Ternary alloy on the hyperoctagon lattice: how to share the energy among clusters

The infinite hyperoctagon lattice has sites (1,0,−1), (0,0,0), (−1,1,0), (0,−1,1), repeated with periods (2,2,2), (2,−2,2) and (−2,2,2), with metric R² = x² + y² + z². Each site holds an atom X, Y or Z. An X or Y has the energy −μ, and a pair of them has V, labelled by its symmetry class and species. Z has no energy.

class | R² | example | pairs per site
1 | 2 | (0,0,0) to (−1,1,0) | 3/2

Bound the ground-state energy per site, E₀, for (V₁_XX, V₁_YY, V₁_XY, μ_X, μ_Y) = (6, 2, 1, 1, 3), (4, −4, −4, 2, 1) and (3, 3, 3, 7, 2).

With θ and P the fractions of sites and of ordered pairs that hold those species, the energy per site is E = (3/2)V₁_XX P₁_XX + (3/2)V₁_YY P₁_YY + 3V₁_XY P₁_XY − μ_X θ_X − μ_Y θ_Y. If a cluster's energy ε averages to E over its symmetry images, then E₀ ≥ min ε. Equal shares divide each coefficient by the number of such terms in the cluster. Optimized shares, from a linear program, move weight between terms that are congruent under the lattice's symmetries. Consistent marginals also allow differences of congruent products that are not in H, which average to zero too. Every bound is checked exactly on all states. The clusters need not be nested, and a site's letter also stands for its value.

sites | cluster | terms in θ_X, θ_Y, P₁_XX, P₁_YY, P₁_XY | states up to symmetry
2 | a (0,0,0), b (−1,1,0) | 2, 2, 1, 1, 2 | 6
4 | a (1,0,−1), b (0,0,0), c (−1,1,0), d (0,−1,1) | 4, 4, 3, 3, 6 | 30
5 | a (1,0,−1), b (2,1,−1), c (0,0,0), d (−1,1,0), e (3,1,0) | 5, 5, 4, 4, 8 | 135

The 2-site cluster can be checked by hand. The table below lists its states up to symmetry, with their sums of the terms in θ_X, θ_Y, P₁_XX, P₁_YY, P₁_XY, and their energies.
For (6, 2, 1, 1, 3), equal shares for (θ_X, θ_Y, P₁_XX, P₁_YY, P₁_XY) are (−1/2, −3/2, 9, 3, 3/2), which gives ε₁ ≥ −3/2.
For (4, −4, −4, 2, 1), equal shares are (−1, −1/2, 6, −6, −6), which gives ε₂ ≥ −15/2.
For (3, 3, 3, 7, 2), equal shares are (−7/2, −1, 9/2, 9/2, 9/2), which gives ε₃ ≥ −7/2.

ab | sums of its terms | 2ε₁ | 2ε₂ | 2ε₃
ZZ | 0, 0, 0, 0, 0 | 0 | 0 | 0
ZX | 1, 0, 0, 0, 0 | −1 | −2 | −7
ZY | 0, 1, 0, 0, 0 | −3 | −1 | −2
XX | 2, 0, 1, 0, 0 | 16 | 8 | −5
XY | 1, 1, 0, 0, 1 | −1 | −15 | 0
YY | 0, 2, 0, 1, 0 | 0 | −14 | 5

For (6, 2, 1, 1, 3), take species Y where 2x + y ≡ 0, 1 mod 4; otherwise species Z (8-site cell). Its moments (θ_X, θ_Y, P₁_XX, P₁_YY, P₁_XY) are (0, 1/2, 0, 0, 0), so E₀ ≤ −3/2. The table gives a lowest state of each cluster under equal shares, and its lower bounds. Gaps, in brackets, are relative to the ordering energy (a uniformly random configuration’s energy minus this one’s), 1/3 + 3/2 = 11/6. Consistent marginals gain nothing over optimized shares on these clusters. An entry “same” repeats the bound to its left.

sites | lowest state | equal | optimized
2 | ZY | −3/2 | same
4 | YZYY | −9/4 (41%) | −3/2
5 | YZZYY | −9/5 (16%) | −3/2

So E₀ = −3/2. On 4 sites equal shares pick YZYY, which, averaged over the cluster's symmetries, gives ⟨bʸ⟩ = 0 but ⟨aʸ⟩ = 1 (aˣ is 1 if a holds X, and otherwise 0), although these are congruent.

For (4, −4, −4, 2, 1), take species Y where 2x + y ≡ 0, 1 mod 4; otherwise species X (8-site cell). Its moments are (1/2, 1/2, 0, 0, 1/2), so E₀ ≤ −15/2. Gaps, in brackets, are relative to the ordering energy, −7/3 + 15/2 = 31/6. Consistent marginals gain nothing over optimized shares on these clusters.

sites | lowest state | equal | optimized
2 | XY | −15/2 | same
4 | XYXX | −31/4 (4.8%) | −15/2
5 | XYYXX | −38/5 (1.9%) | −15/2

So E₀ = −15/2. On 4 sites equal shares pick XYXX, which gives ⟨aˣbʸ⟩ = 1 but ⟨aʸbˣ⟩ = 0.

For (3, 3, 3, 7, 2), take species X where 2x + y ≡ 0, 1 mod 4; otherwise species Z (8-site cell). Its moments are (1/2, 0, 0, 0, 0), so E₀ ≤ −7/2. Gaps, in brackets, are relative to the ordering energy, −1 + 7/2 = 5/2. Consistent marginals gain nothing over optimized shares on these clusters.

sites | lowest state | equal | optimized
2 | ZX | −7/2 | same
4 | XZXX | −21/4 (70%) | −7/2
5 | XZZXX | −21/5 (28%) | −7/2

So E₀ = −7/2. On 4 sites equal shares pick XZXX, which gives ⟨bˣ⟩ = 0 but ⟨aˣ⟩ = 1.

The linear programs for the two largest clusters took 0.04 s on 4 sites and 0.06 s on 5 sites.